Necessary and sufficient conditions for the finite-range well √r to bind

In the continuum in three dimensions, H = −∇² − g v(r) (ħ = 1, mass ½), with v(r) = √r for r < 1 and v = 0 beyond. For angular momenta ℓ = 0, 1, 2, 3, 4, 6 and 10, bound the coupling at which the first bound state appears.

Bounds and their coefficients are rounded outwards (lower bounds down, sufficient couplings up). The table of lower bounds and the errors come from the printed numbers.

With t = ln r and λ = ℓ + ½, a sector binds exactly when some w(t), which stands for √r times the radial function, has ∫(w′² + λ²w²) dt < g∫q w² dt, where q = r²v. Hölder's inequality and the sharp Sobolev inequality on the line then require g^p I(p) ≥ C(2λ)^(2p−1), with I(p) = ∫q^p dt and C = p^p Γ(p)²/((p − 1)^(p−1) Γ(2p)) (Glaser–Martin–Grosse–Thirring). p = 1 is Bargmann's condition.

I(1) = ∫₀¹ r^(3/2) dr = 2/5 = 0.4, so g ≥ 5λ
I(5/4) ≈ 0.320000, so g ≥ 6.4156λ^(6/5)
I(3/2) ≈ 0.266667, so g ≥ 6.1640λ^(4/3)
I(2) = ∫₀¹ r⁴ dr = 1/5 = 0.2, so g ≥ 5.1639λ^(3/2)
I(3) = ∫₀¹ r^(13/2) dr = 2/15 ≈ 0.133333, so g ≥ 3.7797λ^(5/3)
I(4) = ∫₀¹ r⁹ dr = 1/10 = 0.1, so g ≥ 3.0513λ^(7/4)
I(6) = ∫₀¹ r¹⁴ dr = 1/15 ≈ 0.0666667, so g ≥ 2.3430λ^(11/6)
p → ∞ is Hardy's bound. q peaks at r = 1, and q ≤ 1 gives g ≥ λ².

The resulting lower bounds on g are:
ℓ | p = 1 | 5/4 | 3/2 | 2 | 3 | 4 | 6 | ∞
0 | 2.50 | 2.79 | 2.44 | 1.82 | 1.19 | 0.907 | 0.657 | 0.250
1 | 7.50 | 10.4 | 10.58 | 9.48 | 7.42 | 6.20 | 4.92 | 2.25
2 | 12.5 | 19.2 | 20.9 | 20.4 | 17.4 | 15.1 | 12.5 | 6.25
3 | 17.5 | 28.8 | 32.7 | 33.8 | 30.4 | 27.3 | 23.2 | 12.2
4 | 22.5 | 39.0 | 45.7 | 49.2 | 46.3 | 42.4 | 36.9 | 20.2
6 | 32.5 | 60.6 | 74.7 | 85.5 | 85.5 | 80.7 | 72.4 | 42.2
10 | 52.5 | 107 | 141 | 175 | 190 | 186 | 174 | 110

Martin's s-wave condition is g² ∫v dr ∫r²v dr ≥ 1. Here ∫v dr = 2/3 ≈ 0.666667 and ∫r²v dr = 2/7 ≈ 0.285714, so g ≥ 2.29.

Any trial w gives a sufficient coupling, the left side's integral over the right's. Calogero's has a kink at r = R, and the Sobolev optimizers are smooth.
ℓ = 0: √min(r/R, R/r) with R = 0.79 gives 1/0.31535, or 3.18. √sech(ln(r/0.71)) gives (3π/8)/0.376994, or 3.13.
ℓ = 1: min(r/R, R/r)^(3/2) with R = 0.83 gives 3/0.22577, or 13.3. √sech(3 ln(r/0.78)) gives (9π/8)/0.305372, or 11.58.
ℓ = 2: min(r/R, R/r)^(5/2) with R = 0.85 gives 5/0.17778, or 28.2. √sech(5 ln(r/0.81)) gives (15π/8)/0.252113, or 23.37.
ℓ = 3: min(r/R, R/r)^(7/2) with R = 0.86 gives 7/0.14730, or 47.6. sech(7 ln(r/0.81)/2) gives (28/3)/0.246896, or 37.81.
ℓ = 4: min(r/R, R/r)^(9/2) with R = 0.88 gives 9/0.12624, or 71.3. sech(9 ln(r/0.83)/2) gives 12/0.218055, or 55.04.
ℓ = 6: min(r/R, R/r)^(13/2) with R = 0.9 gives 13/0.098552, or 132.0. sech(13 ln(r/0.86)/2) gives (52/3)/0.176762, or 98.1.
ℓ = 10: min(r/R, R/r)^(21/2) with R = 0.93 gives 21/0.068803, or 306. sech²(21 ln(r/0.88)/4) gives (168/5)/0.158469, or 212.1.

A validated node count gives the true thresholds, and relative errors are measured from the middle of its interval. The table has them for the better upper bound and for the best finite p above. Its last columns share out the latter's loss, unless that is negligible, between the two inequalities, in the true state (uncertified).
ℓ | between | upper bound's error | p | its error | Hölder's share | Sobolev's
0 | 2.972 and 2.973 | 5.3% | 5/4 | 6.1% | 89% | 11%
1 | 11.450 and 11.451 | 1.1% | 3/2 | 7.6% | 89% | 11%
2 | 22.940 and 22.941 | 1.9% | 3/2 | 8.9% | 84% | 16%
3 | 37.220 and 37.221 | 1.6% | 2 | 9.2% | 88% | 12%
4 | 54.162 and 54.163 | 1.6% | 2 | 9.2% | 87% | 13%
6 | 95.71 and 95.72 | 2.5% | 2 | 11% | 82% | 18%
10 | 208.19 and 208.20 | 1.9% | 3 | 8.7% | 85% | 15%